Testing a trial state with one node for a three-term power-law potential in four dimensions

(a) A particle in four dimensions has H = −∇² + V with V = 2r³ + r² − 1/r (ħ²/2m = 1). E₀ < E₁ < … are its levels among radial states. Here ∇²ψ = ψ″ + 3ψ′/r, with weight r³. The state ψ = (r − 1)φ with φ = r² e^(−4r) has as many nodes as the eigenfunction of E₁, and mean energy C. Prove or refute the claim E₁ ≤ C.
(b) As in (a), with V = 2r³ + r² − 2/r, ψ = (r − 9/10)φ and φ = r e^(−4r).

Bounds are rounded outwards (lower ones down, upper ones up), and C is rounded towards E₁. Gaps and percentages come from the rounded numbers as printed.

(a) The variational principle covers the trial state only if it is orthogonal to the exact lowest state. Here ψ′/φ = −4r + 7 − 2/r. Averaging over the normalized φ², ⟨rⁿ⁺¹⟩/⟨rⁿ⟩ = (n + 8)/8, so ⟨1/r²⟩ = 32/21, ⟨1/r⟩ = 8/7, ⟨r⟩ = 1, ⟨r²⟩ = 9/8, ⟨r⁴⟩ = 495/256 and ⟨r⁵⟩ = 1485/512. Then
  norm = ⟨r² − 2r + 1⟩ = 9/8 − 2 + 1 = 1/8
  kinetic = ⟨16r² − 56r + 65 − 28/r + 4/r²⟩ = 18 − 56 + 65 − 32 + 128/21 = 23/21
  potential = ⟨2r⁵ − 3r⁴ + r² − r + 2 − 1/r⟩ = 1485/256 − 1485/256 + 9/8 − 1 + 2 − 8/7 = 55/56
so C = (23/21 + 55/56)/(1/8) = 349/21 > 16.619.

Let ξ = P exp(−∫W dr) have one node. States that vanish at ξ's node form a subspace of codimension one, on which Barta's argument works on each side, so E₁ ≥ inf U with U = Hξ/ξ = V + div W − W² + (2WP′ − ∇²P)/P and div W = W′ + 3W/r. W is chosen to cancel the pole, and primes mean d/dr. Take P = r − 14/15 and W = 5r/2 − 61/84. Then
  2WP′ − ∇²P = 5r − 61/42 − 3/r = (5 + 45/(14r))(r − 14/15)
  V + div W − W² = 2r³ − 21r²/4 + 305r/84 + 66839/7056 − 89/(28r)
  U = 2r³ − 21r²/4 + 305r/84 + 102119/7056 + 1/(28r)
  r(U − 44/3) = 2r⁴ − 21r³/4 + 305r²/84 − 1369r/7056 + 1/28 = 2(r² − 21r/16 + 1/60)² + (533/4480)(r − 1/2)² + 703r/56448 + 4367/806400 ≥ 0
so E₁ ≥ 44/3 > 14.666.

A second Ritz value is always an upper bound. Take φ = r³ e^(−5r) and the orthogonal χ = (r − 1)φ. Matrix elements are taken as (g, Hh) = ∫(g′h′ + Vgh). Averaging over the normalized φ², ⟨rⁿ⁺¹⟩/⟨rⁿ⟩ = (n + 10)/10, so ⟨1/r²⟩ = 25/18, ⟨1/r⟩ = 10/9, ⟨r⟩ = 1, ⟨r²⟩ = 11/10, ⟨r³⟩ = 33/25, ⟨r⁴⟩ = 429/250 and ⟨r⁵⟩ = 3003/1250. Then
  (φ, Hφ) = ⟨2r³ + r² + 25 − 31/r + 9/r²⟩ = 66/25 + 11/10 + 25 − 310/9 + 25/2 = 1529/225
  (φ, Hχ) = ⟨2r⁴ − r³ − r² + 25r − 61 + 43/r − 9/r²⟩ = 429/125 − 33/25 − 11/10 + 25 − 61 + 430/9 − 25/2 = 326/1125
  (χ, Hχ) = ⟨2r⁵ − 3r⁴ + 26r² − 91r + 113 − 55/r + 9/r²⟩ = 3003/625 − 1287/250 + 143/5 − 91 + 113 − 550/9 + 25/2 = 9257/5625
  ‖χ‖² = ⟨r² − 2r + 1⟩ = 11/10 − 2 + 1 = 1/10
The Ritz values solve (E − 1529/225)(E − 18514/1125) = 212552/253125, so E₀ ≤ 26159/2250 − √((3623/750)² + 212552/253125) < 6.710 and E₁ ≤ 26159/2250 + √((3623/750)² + 212552/253125) < 16.544. That is less than C, so the claim is true here.

So 14.666 ≤ E₁ ≤ 16.544, a gap of 20% of the spacing E₁ − E₀ (9.19). Numerically (uncertified) E₁ ≈ 15.2112. On the same scale the lower bound misses it by 5.9%, and the upper by 15%.

(b) Here ψ′/φ = −4r + 28/5 − 9/(10r). Averaging over the normalized φ², ⟨rⁿ⁺¹⟩/⟨rⁿ⟩ = (n + 6)/8, so ⟨1/r²⟩ = 16/5, ⟨1/r⟩ = 8/5, ⟨r⟩ = 3/4, ⟨r²⟩ = 21/32, ⟨r³⟩ = 21/32, ⟨r⁴⟩ = 189/256 and ⟨r⁵⟩ = 945/1024. Then
  norm = ⟨r² − 9r/5 + 81/100⟩ = 21/32 − 27/20 + 81/100 = 93/800
  kinetic = ⟨16r² − 224r/5 + 964/25 − 252/(25r) + 81/(100r²)⟩ = 21/2 − 168/5 + 964/25 − 2016/125 + 324/125 = 481/250
  potential = ⟨2r⁵ − 13r⁴/5 − 9r³/50 + 81r²/100 − 2r + 18/5 − 81/(50r)⟩ = 945/512 − 2457/1280 − 189/1600 + 1701/3200 − 3/2 + 18/5 − 324/125 = −9753/64000
so C = (481/250 − 9753/64000)/(93/800) = 113383/7440 > 15.23.

Take P = r − 7/8 and W = 5r/2 − 53/112. Then
  2WP′ − ∇²P = 5r − 53/56 − 3/r = (5 + 24/(7r))(r − 7/8)
  V + div W − W² = 2r³ − 21r²/4 + 265r/112 + 122631/12544 − 383/(112r)
  U = 2r³ − 21r²/4 + 265r/112 + 185351/12544 + 1/(112r)
  r(U − 79/6) = 2r⁴ − 21r³/4 + 265r²/112 + 60565r/37632 + 1/112 = (r − 3/2)²(2r² + 61013r/84672 + 1/252) + 2491r³/84672 + 673r²/28224 ≥ 0
so E₁ ≥ 79/6 > 13.16.

Take φ = r² e^(−9r/2) and the orthogonal χ = (r − 8/9)φ. Averaging over the normalized φ², ⟨rⁿ⁺¹⟩/⟨rⁿ⟩ = (n + 8)/9, so ⟨1/r²⟩ = 27/14, ⟨1/r⟩ = 9/7, ⟨r⟩ = 8/9, ⟨r²⟩ = 8/9, ⟨r³⟩ = 80/81, ⟨r⁴⟩ = 880/729 and ⟨r⁵⟩ = 3520/2187. Then
  (φ, Hφ) = ⟨2r³ + r² + 81/4 − 20/r + 4/r²⟩ = 160/81 + 8/9 + 81/4 − 180/7 + 54/7 = 1657/324
  (φ, Hχ) = ⟨2r⁴ − 7r³/9 − 8r²/9 + 81r/4 − 85/2 + 214/(9r) − 32/(9r²)⟩ = 1760/729 − 560/729 − 64/81 + 18 − 85/2 + 214/7 − 48/7 = 239/3402
  (χ, Hχ) = ⟨2r⁵ − 23r⁴/9 − 16r³/81 + 6817r²/324 − 65r + 617/9 − 2144/(81r) + 256/(81r²)⟩ = 7040/2187 − 20240/6561 − 1280/6561 + 13634/729 − 520/9 + 617/9 − 2144/63 + 128/21 = 68093/45927
  ‖χ‖² = ⟨r² − 16r/9 + 64/81⟩ = 8/9 − 128/81 + 64/81 = 8/81
The Ritz values solve (E − 1657/324)(E − 68093/4536) = 57121/1143072, so E₀ ≤ 91291/9072 − √((14965/3024)² + 57121/1143072) < 5.11 and E₁ ≤ 91291/9072 + √((14965/3024)² + 57121/1143072) < 15.02. That is less than C, so the claim is true here.

So 13.16 ≤ E₁ ≤ 15.02, a gap of 20% of the spacing E₁ − E₀ (9.31). Numerically (uncertified) E₁ ≈ 13.965. On the same scale the lower bound misses it by 8.6%, and the upper by 11%.